Temple's inequality for a quadratic-plus-quartic potential in three dimensions

(a) A particle in three dimensions has H = −∇² + V with V = r⁴/20 + r²/4 (ħ²/2m = 1). E₀ is its lowest energy with angular momentum ℓ = 1. Enclose E₀ from the mean and variance of H in simple states, with a proved bound on the next level.
(b) As in (a), with V = r⁴/10 + r²/4.
(c) As in (a), with V = 2r⁴ + r²/4.

Bounds are rounded outwards (lower ones down, upper ones up), ρ is rounded down, and energy variances are rounded up. Gaps and percentages come from the rounded numbers as printed.

(a) Writing ψ = rYf(r), with Y a spherical harmonic, makes f a radial function in 5 dimensions, with ∇²f = f″ + 4f′/r and weight r⁴.

Let E₁ be the next level in this sector. The harmonic potential V₀ = 16r²/25 has levels eₙ = (4/5)(4n + 5). Since
  V − V₀ + 4/5 = r⁴/20 − 39r²/100 + 4/5 = (1/20)(r² − 4)² + r²/100 ≥ 0
min–max gives E₁ ≥ 36/5 − 4/5 = 32/5.

If E₁ ≥ ρ, then (H − E₀)(H − ρ) ≥ 0, so a state of mean energy η < ρ and variance σ² gives Temple's bounds η − σ²/(ρ − η) ≤ E₀ ≤ η. Take ρ = 32/5.

For f = φ = e^(−5r²/12), (H − 25/6)f = (r⁴/20 − 4r²/9)φ. Averaging over the normalized φ², ⟨rⁿ⁺²⟩/⟨rⁿ⟩ = 3(n + 5)/5, so ⟨r²⟩ = 3, ⟨r⁴⟩ = 63/5, ⟨r⁶⟩ = 1701/25 and ⟨r⁸⟩ = 56133/125. Then
  (f, (H − 25/6)f) = ⟨r⁴/20 − 4r²/9⟩ = 63/100 − 4/3 = −211/300
  ‖(H − 25/6)f‖² = ⟨r⁸/400 − 2r⁶/45 + 16r⁴/81⟩ = 56133/50000 − 378/125 + 112/45 = 264397/450000
so η = 25/6 − 211/300 = 1039/300 and σ² = 264397/450000 − (211/300)² < 0.0929. Thus E₀ ≥ 1039/300 − 0.0929/(32/5 − 1039/300) > 3.431.

So 3.431 ≤ E₀ ≤ 3.464, a gap of 0.96% of the height above the bottom of the well. Numerically (uncertified) E₀ ≈ 3.4509. On the same scale the lower bound misses it by 0.58%, and the upper by 0.38%. Weinstein's η − σ, which is first order in σ, gives only E₀ ≥ 3.158 for this state.

(b) The harmonic potential V₀ = r² has levels eₙ = 4n + 5. Since
  V − V₀ + 45/32 = r⁴/10 − 3r²/4 + 45/32 = (1/10)(r² − 15/4)² ≥ 0
min–max gives E₁ ≥ 9 − 45/32 = 243/32.

Take ρ = 15/2.

For f = φ = e^(−r²/2), (H − 5)f = (r⁴/10 − 3r²/4)φ. Averaging over the normalized φ², ⟨rⁿ⁺²⟩/⟨rⁿ⟩ = (n + 5)/2, so ⟨r²⟩ = 5/2, ⟨r⁴⟩ = 35/4, ⟨r⁶⟩ = 315/8 and ⟨r⁸⟩ = 3465/16. Then
  (f, (H − 5)f) = ⟨r⁴/10 − 3r²/4⟩ = 7/8 − 15/8 = −1
  ‖(H − 5)f‖² = ⟨r⁸/100 − 3r⁶/20 + 9r⁴/16⟩ = 693/320 − 189/32 + 315/64 = 189/160
so η = 5 − 1 = 4 and σ² = 189/160 − 1² = 29/160. Thus E₀ ≥ 4 − (29/160)/(15/2 − 4) = 2211/560 > 3.948.

So 3.948 ≤ E₀ ≤ 4.000, a gap of 1.3% of the height above the bottom of the well. Numerically (uncertified) E₀ ≈ 3.9796. On the same scale the lower bound misses it by 0.79%, and the upper by 0.51%. Weinstein's η − σ, which is first order in σ, gives only E₀ ≥ 3.574 for this state.

(c) The harmonic potential V₀ = 9r² has levels eₙ = 3(4n + 5). Since
  V − V₀ + 77/8 = 2r⁴ − 35r²/4 + 77/8 = 2(r² − 35/16)² + 7/128 ≥ 0
min–max gives E₁ ≥ 27 − 77/8 = 139/8.

Take ρ = 139/8.

For f = φ = e^(−5r²/4), (H − 25/2)f = (2r⁴ − 6r²)φ. Averaging over the normalized φ², ⟨rⁿ⁺²⟩/⟨rⁿ⟩ = (n + 5)/5, so ⟨r²⟩ = 1, ⟨r⁴⟩ = 7/5, ⟨r⁶⟩ = 63/25 and ⟨r⁸⟩ = 693/125. Then
  (f, (H − 25/2)f) = ⟨2r⁴ − 6r²⟩ = 14/5 − 6 = −16/5
  ‖(H − 25/2)f‖² = ⟨4r⁸ − 24r⁶ + 36r⁴⟩ = 2772/125 − 1512/25 + 252/5 = 1512/125
so η = 25/2 − 16/5 = 93/10 and σ² = 1512/125 − (16/5)² = 232/125. Thus E₀ ≥ 93/10 − (232/125)/(139/8 − 93/10) > 9.070.

So 9.070 ≤ E₀ ≤ 9.300, a gap of 2.5% of the height above the bottom of the well. Numerically (uncertified) E₀ ≈ 9.2186. On the same scale the lower bound misses it by 1.6%, and the upper by 0.88%. Weinstein's η − σ, which is first order in σ, gives only E₀ ≥ 7.937 for this state.